Nine impenetrable particles of unequal masses

Point particles of masses 1, 1, 1, 3, 1, 1, 1, 3 and 1 keep that order in a hard box of length 1. H = −Σ(1/mᵢ)∂ᵢ², and ψ vanishes at every contact, so this is a billiard in a 9-simplex. Bound its ground energy E, in units of π².

Bounds are rounded outwards (lower ones down, upper ones up). Percentages come from the printed bounds.

Equal masses m are free fermions with E = 285/m, and adding mass lowers E, so 95 ≤ E ≤ 285.

Let s₀, …, s₉ be the gaps. Their product φ is positive, and its local energy Hφ/φ, whose minimum is a lower bound (Barta), is 2/(s₀s₁) + 2/(s₁s₂) + 2/(s₂s₃) + 2/(3s₃s₄) + 2/(s₄s₅) + 2/(s₅s₆) + 2/(s₆s₇) + 2/(3s₇s₈) + 2/(s₈s₉). Apply AM–GM with the weights (7, 5, 6, 3, 6, 5, 6, 2, 8)/48. The resulting monomial is least at s = (7, 12, 11, 9, 9, 11, 11, 8, 10, 8)/96, so π²E ≥ 8×48³/(5¹⁰·6²⁰·7¹⁴·8²⁴·9²¹·10¹⁰·11³³·12¹²)^(1/48), or E ≥ 148.9.

Dropping the kinetic energy of every (k + 1)-th particle turns it into a wall that may stand anywhere. A block between walls costs e/length², and by Hölder the blocks together cost at least (Σ∛e)³. Unequal blocks are triangles and tetrahedra, certified by finite elements. Their e and all cube roots are rounded down.

k | frozen particles | blocks' masses and e | cost
1 | 1, 3, 5, 7, 9 | (1) 1; (3) 1/3; (1) 1; (3) 1/3 | (1 + 0.693 + 1 + 0.693)³ ≥ 38.82
1 | 2, 4, 6, 8 | (1) 1; (1) 1; (1) 1; (1) 1; (1) 1 | (1 + 1 + 1 + 1 + 1)³ ≥ 125.0
2 | 1, 4, 7 | (1, 1) 5; (1, 1) 5; (3, 1) 3.111 | (1.709 + 1.709 + 1.459)³ ≥ 116.0
2 | 2, 5, 8 | (1) 1; (1, 3) 3.111; (1, 1) 5; (1) 1 | (1 + 1.459 + 1.709 + 1)³ ≥ 138.0
2 | 3, 6, 9 | (1, 1) 5; (3, 1) 3.111; (1, 3) 3.111 | (1.709 + 1.459 + 1.459)³ ≥ 99.06
3 | 1, 5, 9 | (1, 1, 3) 10.12; (1, 1, 3) 10.12 | (2.163 + 2.163)³ ≥ 80.95
3 | 2, 6 | (1) 1; (1, 3, 1) 10.83; (1, 3, 1) 10.83 | (1 + 2.212 + 2.212)³ ≥ 159.5
3 | 3, 7 | (1, 1) 5; (3, 1, 1) 10.12; (3, 1) 3.111 | (1.709 + 2.163 + 1.459)³ ≥ 151.5
3 | 4, 8 | (1, 1, 1) 14; (1, 1, 1) 14; (1) 1 | (2.410 + 2.410 + 1)³ ≥ 197.1

Each particle moves in k of its k + 1 rows, so E ≥ 38.82 + 125.0 ≥ 163.8, E ≥ (116.0 + 138.0 + 99.06)/2 ≥ 176.5 and E ≥ (80.95 + 159.5 + 151.5 + 197.1)/3 ≥ 196.3. From above, try Πsᵃ, with a power a for each gap.

gap | adjacent Σ1/m | a | Σ(1/m)/(2a − 1) | mean s
s₀ | 1 | 5/4 | 2/3 | 3.5/37 = 0.095
s₁ | 1 + 1 = 2 | 3/2 | 1 | 4/37 = 0.108
s₂ | 1 + 1 = 2 | 3/2 | 1 | 4/37 = 0.108
s₃ | 1 + 1/3 = 4/3 | 5/4 | 8/9 | 3.5/37 = 0.095
s₄ | 1/3 + 1 = 4/3 | 5/4 | 8/9 | 3.5/37 = 0.095
s₅ | 1 + 1 = 2 | 3/2 | 1 | 4/37 = 0.108
s₆ | 1 + 1 = 2 | 3/2 | 1 | 4/37 = 0.108
s₇ | 1 + 1/3 = 4/3 | 5/4 | 8/9 | 3.5/37 = 0.095
s₈ | 1/3 + 1 = 4/3 | 5/4 | 8/9 | 3.5/37 = 0.095
s₉ | 1 | 5/4 | 2/3 | 3.5/37 = 0.095

With Σ(2a + 1) = 37 and the fourth column's sum, Dirichlet's integral gives π²E ≤ 36×35×(80/9)/4. A polynomial factor improves on it:

degree | terms | E ≤ | excess over 197.1 | time
0 | 1 | 283.7 | 44% | 8 ms
1 | 10 | 282.3 | 43% | 9 ms
2 | 55 | 258.8 | 31% | 20 ms
3 | 220 | 253.8 | 29% | 90 ms

So 197.1 ≤ E ≤ 253.8, where the lower bound is the cost of freezing particles 4 and 8, since each row is a bound by itself. The last trial state has the mean gaps (0.087, 0.110, 0.110, 0.097, 0.097, 0.111, 0.111, 0.096, 0.095, 0.086).